An exotic atom with two τ⁻ and four π⁻ around a charge 8

Two τ⁻ and four π⁻, with masses rounded to 13 and 1, move in the continuum around a fixed point charge, with Coulomb forces alone: H = Σ (pᵢ²/(2mᵢ) − 8/rᵢ) + Σ 1/rᵢⱼ. The τ⁻ are spin-½ fermions. The π⁻ are bosons. Bound the lowest energy E.

Final and intermediate bounds are rounded outwards (lower ones down, upper ones up). Gaps come from the printed bounds.

1. No repulsion. The 1s orbitals have exponents 104 and 8 and energies −416 and −32, so E ≥ −2·416 − 4·32 = −960.

2. Pair projections. By Cauchy–Schwarz, 1/rᵢⱼ is at least 1/⟨rᵢⱼ⟩ times the projector on both being in 1s. For 1s exponents a and b, ⟨r⟩ = 3/(2a) + 3/(2b) − (3a² + 7ab + 3b²)/(2(a + b)³). With lengths in units of 1/8:
τ⁻τ⁻: ⟨r⟩ = 35/(16·13) ≤ 0.1683, and 8/0.1683 ≥ 47.53
τ⁻π⁻: ⟨r⟩ = 3/26 + 3/2 − (3·13² + 7·13 + 3·1²)/(2·14³) ≤ 1.506, and 8/1.506 ≥ 5.31
π⁻π⁻: ⟨r⟩ = 35/16 ≤ 2.188, and 8/2.188 ≥ 3.65
Leaving 1s costs at least 312 for τ⁻ and 24 for π⁻. The projectors commute, so it's enough to list the extra energy by how many of each species stay in 1s:
(2, 4): 47.53 + 8·5.31 + 6·3.65 = 111.91
(2, 3): 24 + 47.53 + 6·5.31 + 3·3.65 = 114.34
(2, 2): 2·24 + 47.53 + 4·5.31 + 3.65 = 120.42
(2, 1): 3·24 + 47.53 + 2·5.31 = 130.15
(2, 0): 4·24 + 47.53 = 143.53
(1, 4): 312 + 4·5.31 + 6·3.65 = 355.14
In all other cases the excitations alone cost more than the first row. The least is at (2, 4), so E ≥ −960 + 111.91 ≥ −848.1.

3. A trial state. The orbital e^(−ar) has ⟨p²⟩ = a² and ⟨1/r⟩ = a, and repels e^(−br) by ab(a² + 3ab + b²)/(a + b)³. Use e^(−100r) for τ⁻ and e^(−5r) for π⁻, with opposite spins for the two τ⁻.
τ⁻: 100²/26 − 8·100 ≤ −415.3
π⁻: 5²/2 − 8·5 = −27.5
τ⁻τ⁻: ⟨1/r⟩ = 5·100/8 = 62.5
τ⁻π⁻: ⟨1/r⟩ = 100·5·(100² + 3·100·5 + 5²)/105³ ≤ 4.98
π⁻π⁻: ⟨1/r⟩ = 5·5/8 ≤ 3.13
E ≤ −2·415.3 − 4·27.5 + 62.5 + 8·4.98 + 6·3.13 ≤ −819.4.

Result: −848.1 ≤ E ≤ −819.4. The gap is 20.4% of the trial energy's rise above step 1, 140.6. The trial orbitals correspond to charges of about 7.69 for τ⁻ and 5.00 for π⁻.

Second case. Two τ⁻ and four π⁻, with masses rounded to 13 and 1, move in the continuum around a fixed point charge, with Coulomb forces alone: H = Σ (pᵢ²/(2mᵢ) − 30/rᵢ) + Σ 1/rᵢⱼ.

1. No repulsion. The 1s orbitals have exponents 390 and 30 and energies −5850 and −450, so E ≥ −2·5850 − 4·450 = −13500.

2. Pair projections. With lengths in units of 1/30:
τ⁻τ⁻: ⟨r⟩ = 35/(16·13) ≤ 0.1683, and 30/0.1683 ≥ 178.25
τ⁻π⁻: ⟨r⟩ = 3/26 + 3/2 − (3·13² + 7·13 + 3·1²)/(2·14³) ≤ 1.506, and 30/1.506 ≥ 19.92
π⁻π⁻: ⟨r⟩ = 35/16 ≤ 2.188, and 30/2.188 ≥ 13.71
Leaving 1s costs at least 4387.5 for τ⁻ and 337.5 for π⁻.
(2, 4): 178.25 + 8·19.92 + 6·13.71 = 419.87
(2, 3): 337.5 + 178.25 + 6·19.92 + 3·13.71 = 676.4
(1, 4): 4387.5 + 4·19.92 + 6·13.71 = 4549.44
In all other cases the excitations alone cost more than the first row. The least is at (2, 4), so E ≥ −13500 + 419.87 ≥ −13080.2.

3. A trial state. Use e^(−386r) for τ⁻ and e^(−27r) for π⁻, with opposite spins for the two τ⁻.
τ⁻: 386²/26 − 30·386 ≤ −5849.3
π⁻: 27²/2 − 30·27 = −445.5
τ⁻τ⁻: ⟨1/r⟩ = 5·386/8 = 241.25
τ⁻π⁻: ⟨1/r⟩ = 386·27·(386² + 3·386·27 + 27²)/413³ ≤ 26.78
π⁻π⁻: ⟨1/r⟩ = 5·27/8 ≤ 16.88
E ≤ −2·5849.3 − 4·445.5 + 241.25 + 8·26.78 + 6·16.88 ≤ −12923.8.

Result: −13080.2 ≤ E ≤ −12923.8. The gap is 27.1% of the trial energy's rise above step 1, 576.2. The trial orbitals correspond to charges of about 29.7 for τ⁻ and 27.0 for π⁻.